Is Seidl's plan optimal for four particles with a Gaussian repulsion?

On a continuous line, the unit cells from x = 0 to 10 have constant densities ρ = A 0.15, B 0.15, C 0.2, D 0.25, E 0.35, F 0.45, G 0.6, H 0.8, J 0.6, K 0.45. Pairs at distance d repel with w = exp(−d²/4). V is the least mean repulsion of any plan, a joint distribution of the 4 positions with density ρ.

Bounds on V are rounded outwards (lower ones down, upper ones up), and percentages come from the printed numbers. Numbers after “at least” are rounded down, and those after “within” up, as is the constant κ.

With ∫xρ = 25 and ∫x²ρ ≈ 180.033, the mean d² of a pair is at most (2/3)(180.033 − 625/4) ≈ 15.86, which would need a fixed centre of mass. As w is falling and convex in d², V ≥ 0.113.

The running totals of ρ are 0.15, 0.3, 0.5, 0.75, 1.1, 1.55, 2.15, 2.95, 3.55, 4. Seidl's plan puts particles where they reach t, t + 1, t + 2 and t + 3, for t uniform in (0, 1), moving linearly through
t | positions | repulsion, at the unrounded positions
0 | 0, 4.71, 6.75, 8.08 | 1.058
0.1 | 0.67, 5, 6.92, 8.25 | 1.121
0.15 | 1, 5.11, 7, 8.33 | 1.140
0.3 | 2, 5.44, 7.19, 8.58 | 1.220
0.5 | 3, 5.89, 7.44, 8.92 | 1.360
0.55 | 3.2, 6, 7.5, 9 | 1.396
0.75 | 4, 6.33, 7.75, 9.44 | 1.469
0.95 | 4.57, 6.67, 8, 9.89 | 1.513
1 | 4.71, 6.75, 8.08, 10 | 1.526
Integrating over t gives V ≤ 1.326704. The plan would be optimal if w were convex in d, but w is concave below d ≈ 1.41. The tangent at d = 2.25 stays under w down to 0, and using it on that stretch makes w convex and gives V ≥ 1.239454. The two differ because neighbours come within 1.34.

A plan on cell centres becomes a continuous one, with the same distances, when all particles slide together across their cells. This one gives V ≤ 1.388:
probability | cells | d | repulsion, rounded
0.1 | AEGJ | 4, 6, 8, 2, 4, 2 | 0.0183 + 0.0001 + 1×10⁻⁷ + 0.3679 + 0.0183 + 0.3679 ≈ 0.7725
0.05 | AFGJ | 5, 6, 8, 1, 3, 2 | 0.0019 + 0.0001 + 1×10⁻⁷ + 0.7788 + 0.1054 + 0.3679 ≈ 1.2541
0.15 | BFHJ | 4, 6, 7, 2, 3, 1 | 0.0183 + 0.0001 + 5×10⁻⁶ + 0.3679 + 0.1054 + 0.7788 ≈ 1.2705
0.2 | CFHJ | 3, 5, 6, 2, 3, 1 | 0.1054 + 0.0019 + 0.0001 + 0.3679 + 0.1054 + 0.7788 = 1.3595
0.05 | DFHJ | 2, 4, 5, 2, 3, 1 | 0.3679 + 0.0183 + 0.0019 + 0.3679 + 0.1054 + 0.7788 = 1.6402
0.2 | DGHK | 3, 4, 6, 1, 3, 2 | 0.1054 + 0.0183 + 0.0001 + 0.7788 + 0.1054 + 0.3679 = 1.3759
0.2 | EGHK | 2, 3, 5, 1, 3, 2 | 0.3679 + 0.1054 + 0.0019 + 0.7788 + 0.1054 + 0.3679 = 1.7273
0.05 | EGJK | 2, 4, 5, 2, 3, 1 | 0.3679 + 0.0183 + 0.0019 + 0.3679 + 0.1054 + 0.7788 = 1.6402

For a lower bound, take any plan and round each coordinate up or down at random, independently and without bias, to a mesh of spacing h. That adds a variance of h²/6 on average, so if w″ ≤ κ the repulsion rises by at most κh²/6 for each pair, or κh² in all. Here w″ peaks at d² = 6, and κ = 0.224 suffices. Whatever the plan, each cell's weight goes equally to its ends, giving node occupations m. So for any potential u on the nodes, the rounded plan costs at least the mesh bound, Σmu + min(repulsion − Σu), minimized over all their configurations. For h = 1, with an optimal u rounded:
x = 0, 1, 2, 3, 4, 5, 6, 7, 8, 9, 10: m = 0.075, 0.15, 0.175, 0.225, 0.3, 0.4, 0.525, 0.7, 0.7, 0.525, 0.225; u = 0, 0.017, 0.105, 0.209, 0.516, 0.868, 1.279, 1.514, 1.471, 0.973, 0.473
Rounded down, Σmu is 3.9481 and the minimum is −2.5995, with particles at 1, 5, 7 and 9.

Finer meshes, with upper bounds from sliding plans across cells of side h (the best of which stands for V in gap/V), give
h | nodes | mesh bound | κh², rounded up | V ≥ | V ≤ | gap/V | time
1 | 11 | 1.348 | 0.224 | 1.124 | 1.388 | 20% | 0.01 s
1/2 | 21 | 1.325 | 0.056 | 1.269 | 1.346 | 5.8% | 0.02 s
1/4 | 41 | 1.3264 | 0.0140 | 1.3124 | 1.3301 | 1.3% | 0.1 s
1/8 | 81 | 1.3256 | 0.0035 | 1.3221 | 1.3266 | 0.34% | 0.9 s
1/16 | 161 | 1.32546 | 0.00088 | 1.32458 | 1.32570 | 0.084% | 12 s

In the finest mesh plan, particles can coincide, and the centre of mass has variance 0.49, against 0.51 in Seidl's. A particle's mean distance to its nearest neighbour, by its cell, is (uncertified)
cell | A | B | C | D | E | F | G | H | J | K
Seidl's plan | 4.42 | 3.78 | 3.17 | 2.62 | 2.12 | 1.72 | 1.39 | 1.42 | 1.39 | 1.72
mesh plan | 4.42 | 3.78 | 3.17 | 2.62 | 2.12 | 1.78 | 1.36 | 1.40 | 1.24 | 1.78

The best of these bounds are 1.32458 ≤ V ≤ 1.32570, so Seidl's plan is too high by at least 0.075%. Changing the range in w = exp(−d²/s), and taking the better of the mesh h = 1/8 and the bounds from Seidl's plan:
s | V ≥ | V ≤ | Seidl's plan | which is
0.25 | 0.0004818 | 0.0004819 | 0.0004819 | optimal, as the tangent at d = 0.57 leaves w unchanged at all its distances
1 | 0.1974 | 0.1975 | 0.1975 | optimal, as the tangent at d = 1.13 leaves w unchanged at all its distances
9 | 2.36016 | 2.36282 | 2.37290 | too high by at least 0.42%
36 | 4.2292 | 4.2305 | 4.2904 | too high by at least 1.4%